Two-electron density-matrix bounds for thioacetone (C₃H₆S), (12e, 11o)

The model geometry is C2v, with these bond lengths in Å: C1–C2, C2–C3 1.49; C2–S 1.62; C1–H1, C1–H3, C3–H5, C3–H6 1.09; C1–H2, C3–H4 1.09. Angles: C3–C2–C1 117°, H2–C1–C2 111°, H1–C1–C2 110°. Dihedrals: H1–C1–C2–C3 −59°, C3–C2–C1–H2 180°, S–C2–C1–H2 0°. H is the Coulomb Hamiltonian of 12 electrons in the 11 natural orbitals of a ¹A₁ CASSCF/def2-SVP solution, with 14 inner orbitals (8 a₁, 1 b₁, 5 b₂) kept full. This finite model is defined by its integrals in double precision, and its lower bounds say nothing about the continuum.

Orbitals (C2v labels; main atomic weights):
1 (a₁): nonbonding; S 3s 38%, S 3p 37%
2 (a₁): σ(C–H); H1/H3/H5/H6 1s 45%, C1/C3 2p 36%
3 (b₂): σ(C–H); H1/H3/H5/H6 1s 45%, C1/C3 2p 34%
4 (b₁): σ(C–H); C1/C3 2p 54%, H1/H3/H5/H6 1s 41%
5 (a₂): σ(C–H); C1/C3 2p 57%, H1/H3/H5/H6 1s 43%
6 (b₁): π(C2–S); S 3p 60%, C2 2p 36%
7 (b₁): π*(C2–S); C2 2p 54%, S 3p 40%
8 (a₁): σ*(C–H); H1/H3/H5/H6 1s 50%, C1/C3 2s 24%
9 (b₂): σ*(C–H); H1/H3/H5/H6 1s 52%, C1/C3 2s 24%
10 (a₂): σ*(C–H); H1/H3/H5/H6 1s 55%, C1/C3 2p 39%
11 (b₁): σ*(C–H); H1/H3/H5/H6 1s 50%, C1/C3 2p 41%

The determinant Φ with occupations |22222200000⟩ lies at −514.3969 hartree. E is H's lowest singlet eigenvalue, in millihartree (mEh) from there, and −E will be called the correlation energy. How closely does each positivity condition bound E, and what does it forbid?

Energy bounds are rounded outwards (lower ones down, upper ones up). The gaps and percentages that follow come from the printed numbers, and are rounded down where marked ≥.

⟨H⟩ is linear in the one- and two-electron density matrices (the moments), so its minimum under conditions that every state obeys is a lower bound, here certified in interval arithmetic. The minimizing moments are called the optimum. With annihilators a, occupations n = a†a and their total N, ⟨B†B⟩ ≥ 0 for any linear combination B of monomials aa (D), a†a† (Q) or a†a (G). For aaa (T1) or a†aa (T2), the three-electron terms cancel in ⟨B†B + BB†⟩ ≥ 0. The moments are spin-invariant, and obey the sum rules ⟨X(N − 12)⟩ = ⟨XS_z⟩ = 0 for X = 1 or a†a. So the 12 electrons form 21 singlet and 45 triplet pairs, and the 10 holes 15 and 30. The 1,033 distinct moments fill blocks of these sizes.
operators | A₁ | A₂ | B₁ | B₂
D, Q, spin 0 | 22 | 14 | 16 | 14
D, Q, spin 1 | 11 | 14 | 16 | 14
G, spin 0 | 33 | 28 | 32 | 28
G, spin 1 | 33 | 28 | 32 | 28
T1, spin 1/2 | 112 | 108 | 112 | 108
T1, spin 3/2 | 41 | 44 | 36 | 44
T2, spin 1/2 | 339 | 326 | 340 | 326
T2, spin 3/2 | 153 | 152 | 148 | 152

H couples Φ by V = 117 mEh to a function with occupations |22222020000⟩ that lies Δ = 490 above it, so those two alone reach about Δ/2 − √(V² + Δ²/4) = −27. Full CI (15,416 ¹A₁ functions) gives a state Ψ with the leading weights |22222200000⟩ 0.916, |22222020000⟩ 0.045, |22211200011⟩ 0.0039, |21122201100⟩ 0.0036, |22121200110⟩ 0.0020, |21221201010⟩ 0.0019 and occupations 1.996, 1.983, 1.982, 1.981, 1.980, 1.906, 0.099, 0.019, 0.018, 0.018, 0.018. Ψ proves E ≤ −98.2631 and is numerically exact, so a lower bound's gap to that is its own slack. Among cheaper upper bounds, CISD (137 functions) gives −92.5, CISDT (889 functions) gives −92.7 and CISDTQ (3,453 functions) gives −98.133.

In the ladder, Pauli caps each spin orbital at one electron. An eigenvalue is the least value of a condition's mean square over B with coefficients of norm 1, and the last column has those below −10⁻⁵ of the next two conditions, at each optimum.
conditions | E ≥ | gap | gap over −E | seconds | eigenvalues
D | −8373 | 8274.7369 | 8421% | 0.4 | Q −4.9, G −29
D+Pauli | −5664 | 5565.7369 | 5664% | 0.4 | Q −1.0, G −7.7
DQ | −803 | 704.7369 | 717% | 0.5 | G −3.4, T1 −0.50
DG | −108.28 | 10.0169 | 10% | 0.6 | Q −0.043, T1 −0.040
DQG | −102.81 | 4.5469 | 4.6% | 0.7 | T1 −0.0054, T2 −0.014
DQG+T1 | −99.371 | 1.1079 | 1.1% | 2.0 | T2 −0.0025
DQG+T2 | −98.3403 | 0.0772 | 0.079% | 18 | T1 −0.00002
DQG+T1+T2 | −98.3387 | 0.0756 | 0.077% | 19 | –

D alone lets orbital 3 [σ(C–H)] hold 5.52 electrons, and Pauli closes 33% of the D gap.

The D+Pauli optimum violates Q, for example on orbital 1 [nonbonding]. For B = a†₁↑a†₁↓, B†B = (1−n₁↑)(1−n₁↓) = 1 − n₁↑ − n₁↓ + n₁↑n₁↓ has the mean 0.002 in Ψ, but −0.991 in that optimum. In all, Q closes 87% of the D+Pauli gap. Imposing this inequality alone gives E ≥ −5459, or 4.2% of the gain from Q.

The DQ optimum violates G, for example on orbitals 8, 9, 10, 11 [σ*(C–H)]. Take B₁ = a†₁₀↑a₉↑ and B₂ = a†₈↑a₁₁↑.
rounded mean of | Ψ | DQ
B₁†B₁ = n₉↑(1−n₁₀↑) = n₉↑ − n₉↑n₁₀↑ | 0.009 | 0.011
B₂†B₂ = (1−n₈↑)n₁₁↑ = n₁₁↑ − n₈↑n₁₁↑ | 0.009 | −0.073
B₁†B₂ = a†₉↑a₁₀↑a†₈↑a₁₁↑ = −a†₈↑a†₉↑a₁₁↑a₁₀↑ | 0.000 | 0.698
The last column's −0.073 for B₂ is already impossible, and the cross term makes it worse. For B = B₁ − B₂, ⟨B†B⟩ = 0.011 − 0.073 − 2×0.698 = −1.458, against 0.018 in Ψ. In all, G closes 99.4% of the DQ gap. Imposing this 2×2 block alone gives E ≥ −801, or 0.3% of the gain from G. All of G on these 4 orbitals gives E ≥ −799, or 0.6% of that gain.

The DG optimum violates Q, for example on orbitals 1 [nonbonding], 6 [π(C2–S)] and 7 [π*(C2–S)]. Take B₁ = a†₇↑a†₇↓, B₂ = a†₆↑a†₆↓ and B₃ = a†₁↑a†₁↓.
rounded mean of | Ψ | DG
B₁†B₁ = (1−n₇↑)(1−n₇↓) = 1 − n₇↑ − n₇↓ + n₇↑n₇↓ | 0.950 | 0.939
B₂†B₂ = (1−n₆↑)(1−n₆↓) = 1 − n₆↑ − n₆↓ + n₆↑n₆↓ | 0.047 | 0.045
B₃†B₃ = (1−n₁↑)(1−n₁↓) = 1 − n₁↑ − n₁↓ + n₁↑n₁↓ | 0.002 | 0.004
B₁†B₂ = a₇↓a₇↑a†₆↑a†₆↓ = a†₆↑a†₆↓a₇↓a₇↑ | −0.210 | −0.215
B₁†B₃ = a₇↓a₇↑a†₁↑a†₁↓ = a†₁↑a†₁↓a₇↓a₇↑ | −0.042 | −0.081
B₂†B₃ = a₆↓a₆↑a†₁↑a†₁↓ = a†₁↑a†₁↓a₆↓a₆↑ | 0.009 | −0.004
For B = B₁ + 3B₂ + 3B₃, the last column gives ⟨B†B⟩ = 0.939 + 9×0.045 + 9×0.004 − 6×0.215 − 6×0.081 − 18×0.004 = −0.468, against 0.041 in Ψ. In all, Q closes 55% of the DG gap. Imposing this 3×3 block alone gives E ≥ −106.00, or 42% of the gain from Q. All of Q on these 3 orbitals gives E ≥ −105.64, or 48% of that gain.

The DQG optimum violates T1, for example on orbitals 4, 5 [σ(C–H)] and 9, 10, 11 [σ*(C–H)]. Take B₁ = a₁₁↑a₉↑a₅↓ and B₂ = a₁₀↑a₉↑a₄↓ (braces are anticommutators).
rounded mean of | Ψ | DQG
{B₁†, B₁} = n₅↓n₉↑n₁₁↑ + (1−n₅↓)(1−n₉↑)(1−n₁₁↑) = 1 − n₅↓ − n₉↑ − n₁₁↑ + n₅↓n₉↑ + n₅↓n₁₁↑ + n₉↑n₁₁↑ | 0.0055 | 0.0031
{B₂†, B₂} = n₄↓n₉↑n₁₀↑ + (1−n₄↓)(1−n₉↑)(1−n₁₀↑) | 0.0050 | 0.0016
{B₁†, B₂} = [n₉↑ + (1−n₉↑)]a†₅↓a†₁₁↑a₁₀↑a₄↓ = a†₅↓a†₁₁↑a₁₀↑a₄↓ | −0.0028 | −0.0032
In the last column the cross term's size exceeds the Cauchy–Schwarz limit √(0.0031×0.0016) = 0.0022. For B = B₁ + B₂, ⟨B†B + BB†⟩ = 0.0031 + 0.0016 − 2×0.0032 = −0.0017, against 0.0049 in Ψ. In all, T1 closes 76% of the DQG gap. Imposing this 2×2 block alone gains next to nothing. All of T1 on these 5 orbitals gains next to nothing.

The DQG optimum violates T2, for example on orbitals 2 [σ(C–H)], 6 [π(C2–S)] and 7 [π*(C2–S)]. Take B₁ = a†₇↑a₆↑a₂↑ and B₂ = a†₆↓a₇↓a₂↑.
rounded mean of | Ψ | DQG
{B₁†, B₁} = n₂↑n₆↑(1−n₇↑) + (1−n₂↑)(1−n₆↑)n₇↑ = n₇↑ + n₂↑n₆↑ − n₂↑n₇↑ − n₆↑n₇↑ | 0.9428 | 0.9508
{B₂†, B₂} = n₂↑(1−n₆↓)n₇↓ + (1−n₂↑)n₆↓(1−n₇↓) | 0.0543 | 0.0446
{B₁†, B₂} = [n₂↑ + (1−n₂↑)]a†₆↑a†₆↓a₇↓a₇↑ = a†₆↑a†₆↓a₇↓a₇↑ | −0.2099 | −0.2106
In the last column the cross term's size exceeds the Cauchy–Schwarz limit √(0.9508×0.0446) = 0.2059. For B = B₁ + 4B₂, ⟨B†B + BB†⟩ = 0.9508 + 16×0.0446 − 8×0.2106 = −0.0204, against 0.1324 in Ψ. In all, T2 closes 98% of the DQG gap. Imposing this 2×2 block alone gains next to nothing. All of T2 on these 3 orbitals gains next to nothing.

The DQG+T1 optimum violates T2, for example on orbitals 1 [nonbonding] and 2 [σ(C–H)]. For B = a†₁↓a₂↑a₁↑, {B†, B} = n₁↑(1−n₁↓)n₂↑ + (1−n₁↑)n₁↓(1−n₂↑) = n₁↓ − n₁↑n₁↓ + n₁↑n₂↑ − n₁↓n₂↑ has the mean 0.00004 in Ψ, but −0.00009 in that optimum. In all, T2 closes 93% of the DQG+T1 gap. Imposing this inequality alone gains next to nothing. All of T2 on these 2 orbitals gains next to nothing.

The optima's moments, here and above, are uncertified. In this selection, n with no arrow counts both spins, and S is an orbital's spin.
rounded mean of | Ψ | DQG+T1+T2 | DQG+T1 | DQG | DQ
n₁ | 1.996 | 1.996 | 1.996 | 1.996 | 1.801
n₂ | 1.983 | 1.983 | 1.983 | 1.981 | 1.000
n₃ | 1.982 | 1.982 | 1.982 | 1.981 | 1.000
n₄ | 1.981 | 1.981 | 1.981 | 1.980 | 1.003
n₅ | 1.980 | 1.980 | 1.979 | 1.979 | 1.000
n₆ | 1.906 | 1.906 | 1.905 | 1.903 | 1.182
n₇ | 0.099 | 0.099 | 0.100 | 0.102 | 1.013
n₈ | 0.019 | 0.019 | 0.019 | 0.020 | 1.000
n₉ | 0.018 | 0.019 | 0.019 | 0.019 | 1.000
n₁₀, n₁₁ | 0.018 | 0.018 | 0.018 | 0.020 | 1.000
a†₇↑a†₇↓a₆↓a₆↑ | −0.210 | −0.210 | −0.210 | −0.211 | −0.015
a†₇↑a†₇↓a₁↓a₁↑ | −0.042 | −0.042 | −0.042 | −0.043 | 0.002
a†₁₀↑a†₁₀↓a₅↓a₅↑ | −0.035 | −0.035 | −0.035 | −0.041 | −0.442
S₄·S₅ | −0.004 | −0.004 | −0.003 | −0.003 | 0.726

So −98.3387 ≤ E ≤ −98.2631. CISD provably holds at least 92.5/102.81 ≥ 89.9% of the correlation energy by DQG, and 92.5/98.3387 ≥ 94.0% by DQG+T1+T2.